Temple–Kato bounds from the top down for a linear rotor in an axial field

(a) A linear rotor has H = L² + V with V = −(1/4) cos θ + (1/4) cos²θ, in units of its rotational constant. E₀ < E₁ < … are its levels among functions of θ alone. Starting from a crude lower bound on E₂, enclose E₁ and then E₀.
(b) As in (a), with V = −(1/2) cos θ + (1/4) cos²θ.
(c) As in (a), with V = −cos θ + (1/4) cos²θ.

Bounds are rounded outwards (lower ones down, upper ones up), and energy variances are rounded up. Gaps and percentages come from the rounded numbers as printed.

(a) Here ∇²ψ = ψ″ + ψ′ cot θ, with weight sin θ. With c = cos θ ∈ [−1, 1], V = c²/4 − c/4.

Without V, level n is n(n + 1). Since
  V + 1/16 = c²/4 − c/4 + 1/16 = (1/4)(c − 1/2)² ≥ 0
min–max gives E₂ ≥ 6 − 1/16 = 95/16 > 23/4.

Write η for a state's mean energy and σ² for its variance. For χ = −1/15 + c + c²/15, (H − 2)χ = c⁴/60 + 7c³/30 + c/60. Averaging over the normalized measure, ⟨cⁿ⁺²⟩/⟨cⁿ⟩ = (n + 1)/(n + 3) and odd moments vanish, so ⟨c²⟩ = 1/3, ⟨c⁴⟩ = 1/5, ⟨c⁶⟩ = 1/7 and ⟨c⁸⟩ = 1/9. Then
  ‖χ‖² = ⟨c⁴/225 + 2c³/15 + 223c²/225 − 2c/15 + 1/225⟩ = 1/1125 + 223/675 + 1/225 = 1133/3375
  (χ, (H − 2)χ) = ⟨c⁶/900 + 29c⁵/900 + 209c⁴/900 − 13c³/900 + c²/60 − c/900⟩ = 1/6300 + 209/4500 + 1/180 = 1643/31500
  ‖(H − 2)χ‖² = ⟨c⁸/3600 + 7c⁷/900 + 49c⁶/900 + c⁵/1800 + 7c⁴/900 + c²/3600⟩ = 1/32400 + 7/900 + 7/4500 + 1/10800 = 383/40500
so η₁ = 2 + (1643/31500)/(1133/3375) = 68377/31724 and σ₁² = (383/40500)/(1133/3375) − (4929/31724)² < 0.00403. As (H − E₁)(H − 23/4) ≥ 0, E₁ ≥ 68377/31724 − 0.00403/(23/4 − 68377/31724) > 2.15425.

Now E₁ ≥ 17/8 serves in Temple's inequality for the lowest level. For ψ = 1 + c/8, Hψ = c³/32 + 7c²/32. With the same moments,
  ‖ψ‖² = ⟨c²/64 + c/4 + 1⟩ = 1/192 + 1 = 193/192
  (ψ, Hψ) = ⟨c⁴/256 + 15c³/256 + 7c²/32⟩ = 1/1280 + 7/96 = 283/3840
  ‖Hψ‖² = ⟨c⁶/1024 + 7c⁵/512 + 49c⁴/1024⟩ = 1/7168 + 49/5120 = 87/8960
so η = (283/3840)/(193/192) = 283/3860 and σ² = (87/8960)/(193/192) − (283/3860)² < 0.00429. Thus E₀ ≥ 283/3860 − 0.00429/(17/8 − 283/3860) > 0.07122.

Since E₀ ≤ 283/3860, also (H − 283/3860)(H − E₁) ≥ 0, and χ gives Kato's E₁ ≤ 68377/31724 + 0.00403/(68377/31724 − 283/3860) < 2.15731.

So 0.07122 ≤ E₀ ≤ 0.07332, a gap of 1.6% of the zero-point energy (0.135). Numerically (uncertified) E₀ ≈ 0.072591. On the same scale the lower bound misses it by 1.0%, and the upper by 0.54%. The interval 2.15425 ≤ E₁ ≤ 2.15731, around the numerical 2.155147, is 0.15% of the numerical spacing.

(b) With c = cos θ ∈ [−1, 1], V = c²/4 − c/2.

Without V, level n is n(n + 1). Since
  V + 1/4 = c²/4 − c/2 + 1/4 = (1/4)(1 − c)² ≥ 0
min–max gives E₂ ≥ 6 − 1/4 = 23/4.

For χ = −1/8 + c + c²/8, (H − 2)χ = c⁴/32 + 3c³/16 − c²/32 + c/16. Averaging over the normalized measure, ⟨cⁿ⁺²⟩/⟨cⁿ⟩ = (n + 1)/(n + 3) and odd moments vanish, so ⟨c²⟩ = 1/3, ⟨c⁴⟩ = 1/5, ⟨c⁶⟩ = 1/7 and ⟨c⁸⟩ = 1/9. Then
  ‖χ‖² = ⟨c⁴/64 + c³/4 + 31c²/32 − c/4 + 1/64⟩ = 1/320 + 31/96 + 1/64 = 41/120
  (χ, (H − 2)χ) = ⟨c⁶/256 + 7c⁵/128 + 23c⁴/128 − 3c³/64 + 17c²/256 − c/128⟩ = 1/1792 + 23/640 + 17/768 = 197/3360
  ‖(H − 2)χ‖² = ⟨c⁸/1024 + 3c⁷/256 + 17c⁶/512 − c⁵/128 + 25c⁴/1024 − c³/256 + c²/256⟩ = 1/9216 + 17/3584 + 5/1024 + 1/768 = 89/8064
so η₁ = 2 + (197/3360)/(41/120) = 2493/1148 and σ₁² = (89/8064)/(41/120) − (197/1148)² < 0.00286. As (H − E₁)(H − 23/4) ≥ 0, E₁ ≥ 2493/1148 − 0.00286/(23/4 − 2493/1148) > 2.17080.

Now E₁ ≥ 13/6 serves in Temple's inequality for the lowest level. For ψ = 1 + c/4, Hψ = c³/16 + c²/8. With the same moments,
  ‖ψ‖² = ⟨c²/16 + c/2 + 1⟩ = 1/48 + 1 = 49/48
  (ψ, Hψ) = ⟨c⁴/64 + 3c³/32 + c²/8⟩ = 1/320 + 1/24 = 43/960
  ‖Hψ‖² = ⟨c⁶/256 + c⁵/64 + c⁴/64⟩ = 1/1792 + 1/320 = 33/8960
so η = (43/960)/(49/48) = 43/980 and σ² = (33/8960)/(49/48) − (43/980)² = 101/60025. Thus E₀ ≥ 43/980 − (101/60025)/(13/6 − 43/980) = 7529/174748 > 0.04308.

Since E₀ ≤ 43/980, also (H − 43/980)(H − E₁) ≥ 0, and χ gives Kato's E₁ ≤ 2493/1148 + 0.00286/(2493/1148 − 43/980) < 2.17295.

So 0.04308 ≤ E₀ ≤ 0.04388, a gap of 0.27% of the zero-point energy (0.294). Numerically (uncertified) E₀ ≈ 0.043511. On the same scale the lower bound misses it by 0.15%, and the upper by 0.13%. The interval 2.17080 ≤ E₁ ≤ 2.17295, around the numerical 2.171476, is 0.10% of the numerical spacing.

(c) With c = cos θ ∈ [−1, 1], V = c²/4 − c.

Without V, level n is n(n + 1). Since
  V + 3/4 = c²/4 − c + 3/4 = (1 − c)(3/4 − c/4) ≥ 0
min–max gives E₂ ≥ 6 − 3/4 = 21/4.

For χ = −6/25 + c + 7c²/25, (H − 2)χ = 7c⁴/100 − 3c³/100 + 3c²/50 + 6c/25 − 2/25. Averaging over the normalized measure, ⟨cⁿ⁺²⟩/⟨cⁿ⟩ = (n + 1)/(n + 3) and odd moments vanish, so ⟨c²⟩ = 1/3, ⟨c⁴⟩ = 1/5, ⟨c⁶⟩ = 1/7 and ⟨c⁸⟩ = 1/9. Then
  ‖χ‖² = ⟨49c⁴/625 + 14c³/25 + 541c²/625 − 12c/25 + 36/625⟩ = 49/3125 + 541/1875 + 36/625 = 3392/9375
  (χ, (H − 2)χ) = ⟨49c⁶/2500 + 77c⁵/1250 − 3c⁴/100 + 84c³/625 + 127c²/625 − 86c/625 + 12/625⟩ = 7/2500 − 3/500 + 127/1875 + 12/625 = 157/1875
  ‖(H − 2)χ‖² = ⟨49c⁸/10000 − 21c⁷/5000 + 93c⁶/10000 + 3c⁵/100 − 11c⁴/500 + 21c³/625 + 6c²/125 − 24c/625 + 4/625⟩ = 49/90000 + 93/70000 − 11/2500 + 2/125 + 4/625 = 313/15750
so η₁ = 2 + (157/1875)/(3392/9375) = 7569/3392 and σ₁² = (313/15750)/(3392/9375) − (785/3392)² < 0.00137. As (H − E₁)(H − 21/4) ≥ 0, E₁ ≥ 7569/3392 − 0.00137/(21/4 − 7569/3392) > 2.23097.

Now E₁ ≥ 11/5 serves in Temple's inequality for the lowest level. For ψ = 1 + 2c/5, Hψ = c³/10 − 3c²/20 − c/5. With the same moments,
  ‖ψ‖² = ⟨4c²/25 + 4c/5 + 1⟩ = 4/75 + 1 = 79/75
  (ψ, Hψ) = ⟨c⁴/25 + c³/25 − 23c²/100 − c/5⟩ = 1/125 − 23/300 = −103/1500
  ‖Hψ‖² = ⟨c⁶/100 − 3c⁵/100 − 7c⁴/400 + 3c³/50 + c²/25⟩ = 1/700 − 7/2000 + 1/75 = 473/42000
so η = (−103/1500)/(79/75) = −103/1580 and σ² = (473/42000)/(79/75) − (103/1580)² < 0.00645. Thus E₀ ≥ −103/1580 − 0.00645/(11/5 + 103/1580) > −0.06804.

Since E₀ ≤ −103/1580, also (H + 103/1580)(H − E₁) ≥ 0, and χ gives Kato's E₁ ≤ 7569/3392 + 0.00137/(7569/3392 + 103/1580) < 2.23203.

So −0.06804 ≤ E₀ ≤ −0.06518, a gap of 0.42% of the zero-point energy (0.682). Numerically (uncertified) E₀ ≈ −0.067583. On the same scale the lower bound misses it by 0.067%, and the upper by 0.35%. The interval 2.23097 ≤ E₁ ≤ 2.23203, around the numerical 2.231426, is 0.046% of the numerical spacing.